Partition function of an Ising spin glass on a random graph

Spins σ = ±1 on sites a to h have H = −ΣJσσ′ over 17 bonds.
J = 1: ab, ac, af, ag, bf, ch, df, dg, ef, eg, fg
J = −1: ad, be, bg, bh, cd, fh
Bound ln Z at kT = 2.

Bounds are rounded outwards (lower ones down, upper ones up), and the gaps between them come from the printed numbers.

As a trial state, keep only the tree ag, bh, cd, df, eg, fg, fh. Correlations multiply along it, with t = tanh(1/2) = 0.4621, so the other bonds' J⟨σσ⟩ are: ab via gfh, t⁴; ac via gfd, −t⁴; ad via gf, −t³; af via g, t²; be via hfg, −t⁴; bf via h, t²; bg via hf, −t³; ch via df, t³; dg via f, t²; ef via g, t². Gibbs–Bogoliubov adds (4t² − t³ − t⁴)/T to 8 ln 2 + 7 ln cosh(1/2), so ln Z ≥ 6.740. Retuning the tree's correlations gives 6.873, with fg moving most, to 0.76.

If a random tree contains each bond with probability ρ, then H is the mean of tree models with couplings J/ρ, and convexity bounds ln Z from above. With the three trees
ac, ad, af, bg, bh, dg, eg
ab, ag, be, bh, cd, df, fg
ac, ad, bf, ch, dg, ef, fh
equally likely, ln Z ≤ 8 ln 2 + (13/3) ln cosh(3/2) + (8/3) ln cosh(3/4) ≤ 9.941. Over all 4,433 spanning trees, ρ is the effective resistance: it runs from about 0.32 on bf to about 0.56 on ch. The unrounded values give 9.824.

Any n sites can hold Σρ ≤ n − 1, and within that limit the best ρ evens out |J|/ρ. The densest part is the whole graph, with Σ|J| = 17 for seven tree bonds. So ln Z ≤ 8 ln 2 + 7 ln cosh(17/14) ≤ 9.785, whatever the signs.

Splitting Z by the relative signs of some spins merges them into one, which feels the sum of their fields. Each line bounds one branch's ln Z with its own best ρ, after any constant ΣJσσ′/T among the merged spins.
b = f: field 2a + d − 2h; 1/2 + 7 ln 2 + 4 ln cosh(9/8) + ln cosh(1) + ln cosh(1/2) ≤ 8.035
b = −f: field −d − 2e − 2g; −1/2 + 7 ln 2 + 2 ln cosh(5/4) + 3 ln cosh(1) + ln cosh(1/2) ≤ 7.045
b = f = a: field c + g − 2h; 3/2 + 6 ln 2 + 2 ln cosh(1) + 2 ln cosh(3/4) + ln cosh(1/2) ≤ 7.1631
b = f = −a: field −c + 2d − g − 2h; −1/2 + 6 ln 2 + 3 ln cosh(7/6) + ln cosh(1) + ln cosh(1/2) ≤ 5.9110
b = −f = a: field c − 2d − 2e − g; −1/2 + 6 ln 2 + 3 ln cosh(7/6) + ln cosh(1) + ln cosh(1/2) ≤ 5.9110
b = −f = −a: field −c − 2e − 3g; −1/2 + 6 ln 2 + 2 ln cosh(3/2) + 2 ln cosh(3/4) + ln cosh(1/2) ≤ 6.0065
b = f = a = h: field 2c + g; 1/2 + 5 ln 2 + ln cosh(1) + 2 ln cosh(3/4) + ln cosh(1/2) ≤ 5.0362
b = f = a = −h: field g; 5/2 + 5 ln 2 + 4 ln cosh(1/2) ≤ 6.4462
b = f = −a = h: field 2d − g; −3/2 + 5 ln 2 + 2 ln cosh(1) + 2 ln cosh(1/2) ≤ 3.0736
b = f = −a = −h: field −2c + 2d − g; 1/2 + 5 ln 2 + 2 ln cosh(5/4) + ln cosh(1) + ln cosh(1/2) ≤ 5.7912
b = −f = a = h: field 2c − 2d − 2e − g; −1/2 + 5 ln 2 + 4 ln cosh(5/4) ≤ 5.5088
b = −f = a = −h: field −2d − 2e − g; −1/2 + 5 ln 2 + 3 ln cosh(7/6) + ln cosh(1/2) ≤ 4.7841
b = −f = −a = h: field −2e − 3g; −1/2 + 5 ln 2 + 2 ln cosh(3/2) + 2 ln cosh(1/2) ≤ 4.9169
b = −f = −a = −h: field −2c − 2e − 3g; −1/2 + 5 ln 2 + 2 ln cosh(3/2) + 2 ln cosh(1) ≤ 5.5442
The table sums Z over these branches and those of further splits, giving each its own retuned tree for the lower bound. The spins are picked greedily for the upper bound, in an untimed search. Gaps are relative to ln Z − 8 ln 2, which by enumeration is 1.839.
spins merged | ln Z ≥ | ln Z ≤ | gap | time
bf | 7.222 | 8.351 | 61% | 0.06 s
bfa | 7.323 | 7.798 | 26% | 0.09 s
bfah | 7.359 | 7.546 | 10% | 0.1 s
bfahd | 7.381 | 7.398 | 0.92% | 0.1 s

Of twelve rings of 3 bonds, abg, adf, adg, bef and bfg are frustrated; of 24 rings of 4 bonds, 16 are frustrated. Enumeration gives the levels −9 (×4), −7 (×20), −5 (×30), −3 (×26), … and ln Z = 7.384. Bethe's choice ρ = 1 gives 7.587, which the bounds already show to be too high. At other temperatures, without branching, ln Z is bounded as follows.
T | tree ≥ | exact | reweighted ≤
8 | 5.60 | 5.68 | 5.87
4 | 5.83 | 6.07 | 6.77
1 | 10.58 | 10.99 | 17.75
1/2 | 19.40 | 19.48 | 34.70